Sums of squares for the gap of a 6-state chain with a matrix-product ground state

On an infinite chain with the states |0⟩, |1⟩, |2⟩, |3⟩, |4⟩, |5⟩, Ω has amplitudes ⋯A(s₁)A(s₂)⋯, where
A(0) = [[0,1,0], [0,0,−1], [0,0,0]]
A(1) = [[0,1,0], [0,0,1], [0,0,0]]
A(2) = [[1,0,0], [0,0,0], [0,0,1]]
A(3) = [[0,0,0], [1,0,0], [0,0,0]]
A(4) = [[1,0,0], [0,1,0], [0,0,1]]
A(5) = [[0,0,0], [1,0,0], [0,1,0]]
In H = Σhᵢ, each h projects 2 adjacent sites on the kernel of their density matrix in Ω. Bound the bulk gap Δ.

All bounds are rounded outwards (lower ones down, upper ones up). The percentage width comes from the printed bounds, as does the percentage after “at least”, which is rounded down.

The entries of A(s₁)A(s₂) give the 2-site states that occur in Ω:
(1,1): |03⟩ + |05⟩ + |13⟩ + |15⟩ + |22⟩ + |24⟩ + |42⟩ + |44⟩
(1,2): |04⟩ + |14⟩ + |20⟩ + |21⟩ + |40⟩ + |41⟩
(1,3): −|00⟩ + |01⟩ − |10⟩ + |11⟩
(2,1): |32⟩ + |34⟩ + |43⟩ + |45⟩ + |52⟩ + |54⟩
(2,2): −|05⟩ + |15⟩ + |30⟩ + |31⟩ + |44⟩ + |50⟩ + |51⟩
(2,3): −|02⟩ − |04⟩ + |12⟩ + |14⟩ − |40⟩ + |41⟩
(3,1): |53⟩ + |55⟩
(3,2): |25⟩ + |45⟩ + |54⟩
(3,3): |22⟩ + |24⟩ + |42⟩ + |44⟩ − |50⟩ + |51⟩
They span 9 of 36 dimensions. Products of length 2 span all 3×3 matrices and 3 sites have exactly 9 zero-energy states. So on any longer stretch those differ only by their end indices, and Ω is the infinite chain's only one. The range of h, split into the parts P that it does not mix, is the orthogonal complement, spanned by these vectors:
P₁: |23⟩
P₂: |33⟩
P₃: |35⟩
P₄: |00⟩ + |01⟩; |00⟩ − |10⟩; |00⟩ + |11⟩
P₅: |02⟩ + |12⟩; |04⟩ − |40⟩; |20⟩ − |21⟩; |02⟩ − |04⟩ + |20⟩; |12⟩ − |14⟩ + |20⟩; |12⟩ + |20⟩ − |41⟩
P₆: |03⟩ − |13⟩; |22⟩ − |24⟩; |22⟩ − |42⟩; |30⟩ − |31⟩; |03⟩ − |05⟩ − |30⟩; |13⟩ − |15⟩ + |30⟩; |15⟩ − |22⟩ − |50⟩; |22⟩ + |30⟩ − |44⟩; |03⟩ − |22⟩ − |30⟩ + |51⟩
P₇: |32⟩ − |34⟩; |32⟩ − |43⟩; |32⟩ − |52⟩; |45⟩ − |54⟩; |25⟩ + |32⟩ − |45⟩
P₈: |53⟩ − |55⟩

The transfer map E(X) = ΣA(s)XA(s)ᵀ is [[2,2,0], [2,1,2], [0,1,2]] on X₁₁,X₂₂,X₃₃, [[1,0], [1,1]] on X₁₂,X₂₃ (likewise transposed) and 2 on X₁₃ (likewise transposed). From (x + 1)(x − 1)⁴(x − 2)³(x − 4) = 0 its top eigenvalue is λ = 4, with left eigenvector L = diag(1, 1, 1) and right R = diag(2, 2, 1). The next in modulus is 2, so the correlation length is 1.44.

One site has density matrix [[3,1,0,0,0,0], [1,3,0,0,0,0], [0,0,3,0,3,0], [0,0,0,2,0,2], [0,0,3,0,5,0], [0,0,0,2,0,4]]/20. A single mode Σₓe^(ikx)(Oₓ − ⟨O⟩)Ω is orthogonal to Ω, so Δ is at most its energy f/S, where f and S are the Fourier sums over all x of ⟨O₀†HOₓ⟩ and of the connected Cₓ = ⟨O₀†Oₓ⟩. The 9 best distinct bounds from the |s⟩⟨t| (all of these have ⟨O⟩ = 0), with k the best multiple of π/2 or π/3 for each O:
O | C₀, C₁, C₂ | f | k | S | Δ ≤
|1⟩⟨4| | 1/4, 3/80, 1/64 | 0.32565 + (59/6540) cos k | 0 | 67/180 | 0.900
|1⟩⟨5| | 1/5, 1/40, 1/80 | 1789/6540 + (3/436) cos k | 0 | 3/10 | 917/981
|4⟩⟨1| | 3/20, 3/80, 1/64 | 0.193 + 0.0199 cos k | 0 | 49/180 | 0.783
|4⟩⟨3| | 1/10, 1/40, 1/160 | 0.1304 + (3/109) cos k | 0 | 1/6 | 0.948
|4⟩⟨5| | 1/5, 1/20, 3/160 | 0.2603 + 0.03362 cos k | 0 | 16/45 | 0.827
|5⟩⟨0| | 3/20, −1/40, −1/80 | 245/1744 − 0.0802 cos k | π/3 | 3/20 | 0.670
|5⟩⟨1| | 3/20, 1/40, 1/80 | 245/1744 − 0.00547 cos k | 0 | 1/4 | 0.541
|5⟩⟨2| | 3/20, 0, 1/160 | 0.1753 − (3/70) cos k | 0 | 31/180 | 0.770
|5⟩⟨4| | 1/4, 1/20, 3/160 | 0.2635 − 0.03204 cos k | 0 | 73/180 | 0.571
Optimizing a plane wave of one tensor B that replaces the A's on 1, 2 sites (45, 270 parameters, 0.3 s) gives Δ ≤ 0.135, 0.111 at k = 0.

Lower bounds. Let εₘ be the least nonzero level of m consecutive terms with open ends. Terms more than 1 apart commute, so their products are ≥ 0, and ‖h‖ ≤ 1. Squaring the block and adding its translates, as Knabe did, then gives Δ ≥ (mεₘ − 1)/(m − 1), which no length below makes positive. More flexibly, a semidefinite program makes Σᵢⱼhᵢhⱼ/(m − |i − j|) − γΣhᵢ/m + Y⊗1 − 1⊗Y ≥ 0 on the block, where Y acts on the excited states of m − 1 terms, within each class of strings that they connect. Over all translates Y cancels and only distant products are missing, so H² ≥ γH and Δ ≥ γ.
m | largest matrix | εₘ ≥ | unknowns in Y | γ | seconds
2 | 56 | 0.2072 | 91 | fails (≈ −0.38) | 0.2
3 | 304 | 0.1671 | 4153 | 0.0205 | 30

What mattered at m = 3. Each version of that inequality is limited by a worst block state (uncertified), whose products at distance 0, 1, … add up to about the best γ, in units of its energy. With Y = 0 it has 28, 53, 19% of its energy on successive terms, whereas Y forces equal shares.
version | % of its energy in the leading parts of h | products by distance | γ
Y = 0 | P₆: 30, P₇: 29, P₃: 19, P₈: 17, the rest: 5 | 1.000, −1.264, 0.060 | none
no products beyond distance 1 | P₆: 59, P₅: 14, P₇: 13, P₄: 8, the rest: 6 | 1.000, −1.333 | none
full | P₆: 36, P₇: 18, P₅: 17, P₄: 14, the rest: 15 | 1.0000, −1.0327, 0.0532 | 0.0205
The best trial state puts <1, 1, 28, ≈0, 1, 16, 39, 15% of its energy in P₁, P₂, P₃, P₄, P₅, P₆, P₇, P₈.

So 0.0205 ≤ Δ ≤ 0.111, a width of 82% of the upper bound. The level ε₃ exceeds Δ by at least 50%. A ring of 5 sites has gap 0.118 (uncertified), but these bounds are for the infinite chain.